Is there a gap in a chain that penalizes one entangled pair state?

Each site of an infinite chain has the states |0⟩, |1⟩, |2⟩, |3⟩, and H = Σhᵢ, where hᵢ acts on 2 consecutive sites as P₁, the projector on
P₁: 2|03⟩ − 2|11⟩ + |20⟩ − 2|32⟩
Bound Δ, the infimum of the positive spectrum over all finite defects and domain walls between zero-energy states.

All bounds are rounded outwards (lower ones down, upper ones up). The percentage after “at least” comes from the printed bounds, and is rounded down.

Up to period 3, the repeating patterns on which no term acts are 0, 2, 3, 01, 12, 13, 001, 013, 021, 023, 122, 123 and 133.

Upper bounds. H maps a finite defect in such patterns only to other shapes and positions of it, and any positive level among these is at least Δ (z is the Bloch phase per step, tried at ±1). A search of hundreds of defects for low levels gave these examples:
- …222 0 333…, …222 11 333… and …222 32 333… form a closed class, which travels in steps of 1. On it 13H = [[5+2z+2z⁻¹,−2−4z⁻¹,−2−4z⁻¹], [−2−4z,4,4], [−2−4z,4,4]]. At z = −1 there are 2 zero modes, and the next level is 9/13.
- …000 3 222…, …000 11 222… and …000 20 222… form a closed class, which travels in steps of 1. On it 13H = [[8−4z−4z⁻¹,−4+4z⁻¹,2−2z⁻¹], [−4+4z,4,−2], [2−2z,−2,1]]. At z = 1 there are 2 zero modes, and the next level is 5/13.

On 3 sites, h₁+h₂ splits the strings on which it acts into connected classes:
003 011 020 032 112 202 322 (and 1 more with this spectrum): [[4,−4,2,−4,0,0,0], [−4,4,−2,4,0,0,0], [2,−2,1,−2,0,0,0], [−4,4,−2,8,−4,2,−4], [0,0,0,−4,4,−2,4], [0,0,0,2,−2,1,−2], [0,0,0,−4,4,−2,4]]/13, eigenvalues 0 (×5), 9/13, 17/13
030 110 200 303 311 320 332 (and 1 more with this spectrum): [[4,−4,2,0,0,−4,0], [−4,4,−2,0,0,4,0], [2,−2,1,0,0,−2,0], [0,0,0,4,−4,2,−4], [0,0,0,−4,4,−2,4], [−4,4,−2,2,−2,5,−2], [0,0,0,−4,4,−2,4]]/13, eigenvalues 0 (×5), 11/13, 15/13

Lower bounds. Let εₘ be the least nonzero level of m consecutive terms with open ends. Terms more than 1 apart commute, so their products are ≥ 0, and ‖h‖ ≤ 1. Squaring the block and adding its translates, as Knabe did, then gives Δ ≥ (mεₘ − 1)/(m − 1). A semidefinite program also finds a γ for which H² − γH splits into positive m-term pieces and positive distant products, so Δ ≥ γ.
m | largest matrix | εₘ ≥ | in the class of | Knabe | unknowns in the program | γ | seconds
2 | 7 | 9/13 | 003 | 5/13 | 1 | 5/13 | 0.01
3 | 28 | 0.5648 | 0003 | 0.3472 | – | not run | <0.01
4 | 58 | 0.5021 | 00003 | 0.336 | – | not run | 0.04
5 | 232 | 0.4670 | 000003 | 0.333 | – | not run | 0.2

A short certificate, checked exactly, is M = {h₁,h₂} + (4/13)h₁ + (4/13)h₂ ≥ 0, with h² = h. The anticommutators have total weight 1 at distance 1, as in H², and farther terms commute and have products ≥ 0. So the translates of M add up to at most H² − (5/13)H, and Δ ≥ 5/13. On each class of connected states on which a term acts, M is
003 011 020 032 112 202 322 (and 1 more with this spectrum): eigenvalues 0 (×6), 136/169
030 110 200 303 311 320 332 (and 1 more with this spectrum): eigenvalues 0 (×5), 22/169, 90/169

The certificate meets the last defect's level, so Δ = 5/13 exactly. The level ε₅ exceeds Δ by at least 21%.